Heat-bath dynamics of the paths of a 3-state Markov chain

A doubly infinite sequence of the letters a, b, c is a stationary Markov chain, whose transition matrix is [[3,1,2], [4,1,1], [1,3,2]]/6. At rate 1 each site is redrawn given all the others. Bound the generator's gap Δ in equilibrium.

All bounds are rounded outwards (lower ones down, upper ones up). The percentage width comes from the printed bounds, as does the percentage after “at least”, which is rounded down.

Minus the generator is H = Σhᵢ, with projectors hᵢ = 1 − (conditional average over site i). In each context, with a dot for that site, the odds of a:b:c are
9:4:2 in a·a
3:1:6 in a·b
6:1:4 in a·c
12:4:1 in b·a
4:1:3 in b·b
8:1:2 in b·c
3:12:2 in c·a
1:3:6 in c·b
2:3:4 in c·c

Path coupling gives Δ ≥ κ if a one-site difference between two copies always heals faster, by κ, than it spreads. The difference heals at rate 1, and spreads at the total variation by which it shifts a neighbour's law. When the site beyond is a, b, c, that is:
difference | left | right | worst total
a/b | 7/15, 43/136, 41/85 | 9/85, 9/40, 2/11 | 481/680
a/c | 38/165, 27/187, 19/51 | 112/255, 1/5, 32/99 | 69/85
b/c | 27/110, 5/22, 7/45 | 9/17, 2/5, 50/99 | 1449/1870
So κ = 1 − 69/85 = 16/85.

H² is H plus anticommutators, and only nearby ones can be negative. They obey {hᵢ,hⱼ} ≥ −c(hᵢ + hⱼ), with c the largest canonical correlation below 1 between the two sites, given the rest. The leading cases, one for each nonzero value:
context | joint weights | c²
a··a | [[27,12,6], [12,4,1], [6,24,4]] | 397375x² − 87295x + 576 = 0, x = 0.213
a··b | [[9,3,18], [4,1,3], [2,6,12]] | 330000x² − 42475x + 648 = 0, x = 0.111
a··c | [[18,3,12], [8,1,2], [4,6,8]] | 898425x² − 147070x + 1728 = 0, x = 0.151
b··a | [[36,16,8], [12,4,1], [3,12,2]] | 810645x² − 122536x + 864 = 0, x = 0.144
b··b | [[12,4,24], [4,1,3], [1,3,6]] | 299200x² − 27815x + 432 = 0, x = 0.0733
b··c | [[24,4,16], [8,1,2], [2,3,4]] | 203643x² − 22979x + 288 = 0, x = 0.0985
c··a | [[9,4,2], [36,12,3], [6,24,4]] | 0.241
c··b | [[3,1,6], [12,3,9], [2,6,12]] | 34000x² − 5785x + 72 = 0, x = 0.157
c··c | [[6,1,4], [24,3,6], [4,6,8]] | 833085x² − 175846x + 1728 = 0, x = 0.201
So c ≤ 0.491: H² ≥ (1 − 2c)H gives Δ ≥ 0.018.

The transfer matrix on a, b, c is [[3,1,2], [4,1,1], [1,3,2]]/6. From (x − 1)(18x² + 1) = 0 its top eigenvalue is 1, with left vector (17, 10, 11) and right (1, 1, 1). So P(aa) = 17/76, P(ab) = 17/228, P(ac) = 17/114, P(ba) = 10/57, P(bb) = 5/114, P(bc) = 5/114, P(ca) = 11/228, P(cb) = 11/76, P(cc) = 11/114.

Upper bounds. A test function Σₓe^(ikx)uₓ gives Δ ≤ f/S, its Dirichlet form over its variance, per site. Below, [w] is 1 where the string w occurs and 0 elsewhere. For u = [b] at k = 2π/3, f sums probability × rate × |change|² over one direction of each move that contributes: a(b→a)a 17/342 × 3/5 × 1; a(b→a)b 17/1368 × 3/10 × 1; a(b→a)c 17/1368 × 6/11 × 1; a(c→b)a 17/684 × 4/15 × 1; a(c→b)b 17/228 × 1/10 × 1; a(c→b)c 17/342 × 1/11 × 1; b(b→a)a 5/171 × 12/17 × 1; b(b→a)b 5/684 × 1/2 × 1; b(b→a)c 5/684 × 8/11 × 1; b(c→b)a 5/684 × 4/17 × 1; b(c→b)b 5/228 × 1/8 × 1; b(c→b)c 5/342 × 1/11 × 1; c(b→a)a 11/114 × 3/17 × 1; c(b→a)b 11/456 × 1/10 × 1; c(b→a)c 11/456 × 2/9 × 1; c(c→b)a 11/684 × 12/17 × 1; c(c→b)b 11/228 × 3/10 × 1; c(c→b)c 11/342 × 1/3 × 1. S is the Fourier sum of the covariances at all distances, and both come from unrounded values. The best few distinct bounds from each length of string, with k the best multiple of π/2 or π/3 for each u:
u | mean | covariance at distance 0, 1, … | k | S | f | Δ ≤
[a] | 17/38 | 357/1444, 17/722, −119/8664 | π/3 | 0.28634 | 0.20070 | 0.701
[b] | 5/19 | 70/361, −55/2166, −35/3249 | 2π/3 | 1355/5833 | 0.1557 | 0.671
[a] − [c] | 3/19 | 257/361, 106/1083, −257/6498 | π/3 | 5005/5833 | 0.580 | 0.676
[b] − [c] | −1/38 | 797/1444, −53/1083, −797/25992 | 2π/3 | 0.635 | 0.444 | 0.700
[ba] | 10/57 | 470/3249, −100/3249, −110/9747 | π/2 | 490/2907 | 0.1436 | 0.852
[cb] | 11/76 | 715/5776, −121/5776, −77/8664 | π/2 | 737/5168 | 0.1242 | 0.871
[acb] | 17/228 | 0.0690, −289/51984, −289/51984 | 2π/3 | 629/7368 | 0.0940 | 1.11
[cba] | 11/114 | 0.0872, −121/12996, −121/12996 | 2π/3 | 0.10812 | 0.10529 | 0.974
Optimizing u on 2, 3, 4, 5 sites (6, 18, 54, 162 parameters, 0.2 s) gives Δ ≤ 0.4755, 0.4718, 0.4717, 0.4717 at k = π/2.

Lower bounds. Let εₘ be the least nonzero level of m consecutive terms with the worst fixed boundary. Terms more than 1 apart commute, so their products are ≥ 0, and ‖h‖ ≤ 1. Squaring the block and adding its translates, as Knabe did, then gives Δ ≥ (mεₘ − 1)/(m − 1). Gosset and Mozgunov's weights j(m + 1 − j) on the terms give (35/32)(ε₅ − 1/7) at m = 5. A semidefinite program also finds a γ for which H² − γH splits into positive m-term pieces and positive distant products, so Δ ≥ γ.
m | largest matrix | εₘ ≥ | that boundary | Knabe | Gosset–Mozgunov | unknowns in the program | γ | seconds
2 | 9 | 0.5093 | c…a | 0.0186 | 0.0186 | 27 | 0.433 | 0.05
3 | 27 | 0.5140 | c…a | 0.271 | 0.297 | 324 | 0.4690 | 0.2
4 | 81 | 0.4838 | c…a | 0.311 | 0.337 | – | not run | 0.04
5 | 243 | 0.4904 | c…a | 0.363 | 0.380 | – | not run | 0.4

So 0.4690 ≤ Δ ≤ 0.4717, a width of 0.57% of the upper bound. The level ε₅ exceeds Δ by at least 3.9%.